The second electron miniband of a CdTe/CdMgTe superlattice with seven layers in 12.6 nm

At zero in-plane momentum, an electron's envelope u(z) has H = −(d/dz) p (d/dz) + V, with p = (38.1/m) meV nm² for a relative mass m. These model layers repeat without end:

layer | material | d (nm) | V (meV) | m
1 | Cd0.7Mg0.3Te | 2 | 360 | 0.12
2 | CdTe | 3 | 0 | 0.1
3 | Cd0.7Mg0.3Te | 1 | 360 | 0.12
4 | CdTe | 2.5 | 0 | 0.1
5 | Cd0.7Mg0.3Te | 0.8 | 360 | 0.12
6 | CdTe | 2.5 | 0 | 0.1
7 | Cd0.9Mg0.1Te | 0.8 | 120 | 0.11

Enclose miniband 2 for all Bloch vectors, in meV.

All bounds are rounded outwards (lower ones down, upper ones up). Widths, gaps and percentages come from the printed bounds.

A free (Neumann) cut lets u jump, so it can only lower the levels. A hard (Dirichlet) one forces u = 0, and can only raise them. Neither leaves any dependence on the Bloch vector. Cutting all seven interfaces leaves boxes with levels V + p(jπ/d)², from j = 0 if free and j = 1 if hard. Here p ≈ 317.5, 381, 317.5, 381, 317.5, 381, 346.36 and pπ²/d² ≈ 783, 418, 3134, 602, 4896, 602, 5341. Rounded outwards, the free levels start 0, 0, 0 and the hard ones 418, 602, 602.

Cutting through the middles of layers 1, 3 and 5 leaves three wells.

between layers | lowest free levels ≥ | lowest hard levels ≤
1 and 3 | 89.6, 388.3 | 191.5, 766.0
3 and 5 | 82.9, 496.1 | 308.1
5 and 1 | 90.3 | 194.6, 734.2

Sorted, these put miniband 2 in [89.6, 194.6] and miniband 3 above 90.3, which doesn't separate them.

Each level is certified by a count. A layer's solution with end values u and w gives ⟨H − E⟩ = a(u² + w²) − 2buw, where q = √(|E − V|/p), a = pq cot qd and b = pq/sin qd (hyperbolic if E < V). Adding these forms gives an exact Schur complement, a cyclic matrix in which neighbouring interfaces couple by −b (the last by +b if u is antiperiodic). So the levels below E number Σ ⌊qd/π⌋, over layers with E > V, plus that matrix's negative pivots (Wittrick–Williams).

By Floquet theory the bottom of miniband 2 is the second antiperiodic level. At E = 120.6, with p and q unrounded in the later columns:

layer | E − V | q | qd | a | b
1 | −239.4 | 0.8683 | 1.737 | 293.35 | 100.21
2 | 120.6 | 0.5626 | 1.688 | −25.21 | 215.83
3 | −239.4 | 0.8683 | 0.868 | 393.56 | 280.85
4 | 120.6 | 0.5626 | 1.407 | 35.53 | 217.28
5 | −239.4 | 0.8683 | 0.695 | 458.75 | 366.66
6 | 120.6 | 0.5626 | 1.407 | 35.53 | 217.28
7 | 0.6 | 0.0416 | 0.033 | 432.79 | 433.03

From the interface before layer 1, the diagonal is 726.14, 268.14, 368.35, 429.09, 494.28, 494.28, 468.32 and the corner entry 433.03. These rounded entries have pivots 726, 254, 185, 3.1, −14545, 504, 0.84, of the same signs as the exact ones, so the count is 0 + 1 = 1 and the bottom is above 120.6.

The top of miniband 2 is the second periodic level. At E = 143.1:

layer | E − V | q | qd | a | b
1 | −216.9 | 0.8265 | 1.653 | 282.3950 | 104.3128
2 | 143.1 | 0.6129 | 1.839 | −64.0613 | 242.1259
3 | −216.9 | 0.8265 | 0.827 | 386.7078 | 284.0372
4 | 143.1 | 0.6129 | 1.532 | 9.0316 | 233.6721
5 | −216.9 | 0.8265 | 0.661 | 453.0964 | 369.3651
6 | 143.1 | 0.6129 | 1.532 | 9.0316 | 233.6721
7 | 23.1 | 0.2582 | 0.207 | 426.7769 | 436.0500

From the interface before layer 1, the diagonal is 709.1719, 218.3337, 322.6465, 395.7394, 462.1280, 462.1280, 435.8085 and the corner entry −436.0500. These rounded entries have pivots 709, 203, 33.8, −1988, 490, 183, −0.038, of the same signs as the exact ones, so the count is 0 + 2 = 2 and the top is below 143.1.

Bisecting on the same count gives the levels for each choice of cut:

cut at | bottom ≥ | top ≤ | excess over the last row's width | time
every interface | 0 | 602 | 2585% | –
every barrier | 89.6 | 194.6 | 368% | 0.2 s
middle of layer 1 only | 119.9 | 144.2 | 8.4% | 57 ms on average
middle of layer 2 only | 119.7 | 192.7 | 226% | –
middle of layer 3 only | 100.7 | 168.1 | 201% | –
middle of layer 4 only | 97.7 | 143.7 | 105% | –
middle of layer 5 only | 97.9 | 179.0 | 262% | –
middle of layer 6 only | 111.0 | 186.4 | 236% | –
middle of layer 7 only | 113.9 | 159.5 | 103% | –
no cut | 120.68 | 143.10 | – | 48 ms

The free cut in layer 5 loses about 23 at the bottom. Adding γu² just after it and subtracting γu² just before it changes nothing in the uncut crystal, but makes the bound 116.55 at γ = 140, 120.68 at γ = 270 and 118.63 at γ = 550 meV nm. These γ are chosen from the uncut crystal's edge state, as about half, once and twice its p(du/dz)/u ≈ 274 there.

With no cut, the bottom is also at most 120.69 and the top at least 143.09, so the width lies in [22.40, 22.42]. Miniband 1 ends in [96.46, 96.47], so the gap below lies in [24.21, 24.23]. Miniband 3 starts in [203.39, 203.40], so the gap above lies in [60.29, 60.31].